Exactly solvable pieces for the spin-3/2 Heisenberg model on the pendant-spin PtS net, J = (1, 1/2, 1/2)

Spins 3/2 sit on the infinite PtS net with one extra site hanging from every site. Its 3D cell has eight sites (A1, A2, B1, B2, C1, C2, D1, D2), and B1(0,1,0) is B1 shifted by (0,1,0) cells. Each cell's twelve bonds form three symmetry classes:
class 1, J₁ = 1: A1–B1, A1–B1(0,1,0), A1–B2, A1–B2(0,1,0), A2–B1, A2–B1(1,0,0), A2–B2(0,0,−1), A2–B2(1,0,−1) (making a connected net)
class 2, J₂ = 1/2: A1–C2, A2–C1 (to the pendant sites, making dimers)
class 3, J₃ = 1/2: B1–D1, B2–D2 (to the pendant sites, making dimers)
H = Σ J Sᵢ·Sⱼ counts each bond once, with ħ = 1. Bound the ground-state energy per site, e.

Decimal bounds are rounded outwards (lower ones down, upper ones up). Gaps and percentages come from the printed numbers.

Let cₖ be the mean of ⟨S·S⟩ over class k. The classes have 1, 1/4 and 1/4 bonds per site, so e = c₁ + (1/8)c₂ + (1/8)c₃. An operator inequality on a small piece, averaged over its symmetry copies, constrains c₁, c₂ and c₃ in any state. Minimizing e under such constraints gives a lower bound. A piece's sites are numbered as listed, and a sum of spins shares its letter with its quantum number.

Single bonds allow −15/4 ≤ c₁, c₂, c₃ ≤ 9/4, so e ≥ −75/16, with the optimum c = (−15/4, −15/4, −15/4).

Stars.
(a) On the five-arm star {A1, B1, B2, C2, B1(0,1,0), B2(0,1,0)}, K = S₂+…+S₆ and T = S₁+K give S₁·K = (1/2)T(T+1) − (1/2)K(K+1) − 15/8, with minimum −51/4 at (K, T) = (15/2, 6) (next −45/4 at (13/2, 5), then −39/4 at (11/2, 4)). Its bonds 1–2, 1–3, 1–5, 1–6 (class 1) and 1–4 (class 2) give 4c₁ + c₂ ≥ −51/4, which the last optimum's −75/4 violates.
(b) The five-arm star {B1, A1, A2, D1, A1(0,−1,0), A2(−1,0,0)} has the levels of (a). Its bonds 1–2, 1–3, 1–5, 1–6 (class 1) and 1–4 (class 3) give 4c₁ + c₃ ≥ −51/4, which the last optimum's −75/4 violates.
By (a) and (b), e = (1/8)(4c₁ + c₂) + (1/8)(4c₁ + c₃) ≥ −51/32 − 51/32 = −51/16, now at c = (−9/4, −15/4, −15/4).

Complete multipartite pieces.
(c) On the square {A1, A1(0,1,0), B1(0,1,0), B2(0,1,0)} (opposite corners first), K = S₁+S₂, L = S₃+S₄ and T = K+L give K·L = (1/2)T(T+1) − (1/2)L(L+1) − (1/2)K(K+1), with minimum −12 at (K, L, T) = (3, 3, 0) (next −11 at (3, 3, 1)). Its four bonds of class 1 give 4c₁ ≥ −12, which the last optimum's −9 satisfies.
They gain nothing, as c = (−9/4, −15/4, −15/4) still satisfies the one inequality kept for these pieces.

Trial states give upper bounds.
Put B1, B2, C1 and C2 down and A1, A2, D1 and D2 up in every cell. Then 8 of 8, 2 of 2 and 2 of 2 bonds are antiparallel, so c = (−9/4, −9/4, −9/4) and e ≤ −45/16 = −2.8125.
On each antiparallel bond, with i up and j down, now apply exp(−2iθ SˣᵢSʸⱼ), and write s = sin θ, u = cos θ. These gates commute, and a partner of spin S shortens a site's mean spin by u^(2S). Summing 2S over a site's partners gives m = 15 (A1, A2, B1, B2) and 3 (C1, C2, D1, D2). With g = uᵐ⁻¹, a gated bond's ⟨S·S⟩ is multiplied by gᵢgⱼ + s(gᵢ + gⱼ):
  c₁ = −(9/4)u²⁸ − (9/2)su¹⁴
  c₂ = −(9/4)u¹⁶ − (9/4)su² − (9/4)su¹⁴
  c₃ = −(9/4)u¹⁶ − (9/4)su² − (9/4)su¹⁴
At s = 0.07, c ≈ (−2.4048, −2.4722, −2.4722) and e ≤ −3.0228.

Each row keeps the pieces above it, except in the last column. Gaps run from the exact fractions above to the −3.0228 of the gated state, relative to its magnitude.
pieces added | inequalities kept for these pieces (the strongest for each left side) | e ≥ | gap | e ≥ from these and single bonds
single bonds | 6 | −4.6875 | 55% | −4.6875
stars | 9 | −3.1875 | 5.4% | −3.1875
complete multipartite pieces | 1 | −3.1875 | 5.4% | −3.9375
The last column also rests on:
  for complete multipartite pieces, e = (1/8)c₂ + (1/8)c₃ + (1/4)(4c₁) ≥ −15/32 − 15/32 − 3 = −63/16
Of the inequalities kept in all rows together, seven aren't printed above, as no bound in the table needs them.

So −3.1875 ≤ e ≤ −3.0228. The gated state leaves slack 0.6586 in (a) and 0.6586 in (b). Multiplied by 1/8 and 1/8, that is 50% and 50% of the gap of 0.1647. With e ≤ −3.0228, the inequalities above force −3.000 ≤ c₁ ≤ −2.085; c₂ ≤ 0.568; c₃ ≤ 0.568.

Varying J₂ alone also uses:
  4c₁ ≥ −21/2, from equal weights on the four-arm star {A1, B1, B2, B1(0,1,0), B2(0,1,0)}
The bound is then a broken line:
J₂ | optimal c | e ≥
0 to 1/2 | (−21/8, −9/4, −9/4) | −93/32 − (9/16)J₂
1/2 to 2 | (−9/4, −15/4, −15/4) | −87/32 − (15/16)J₂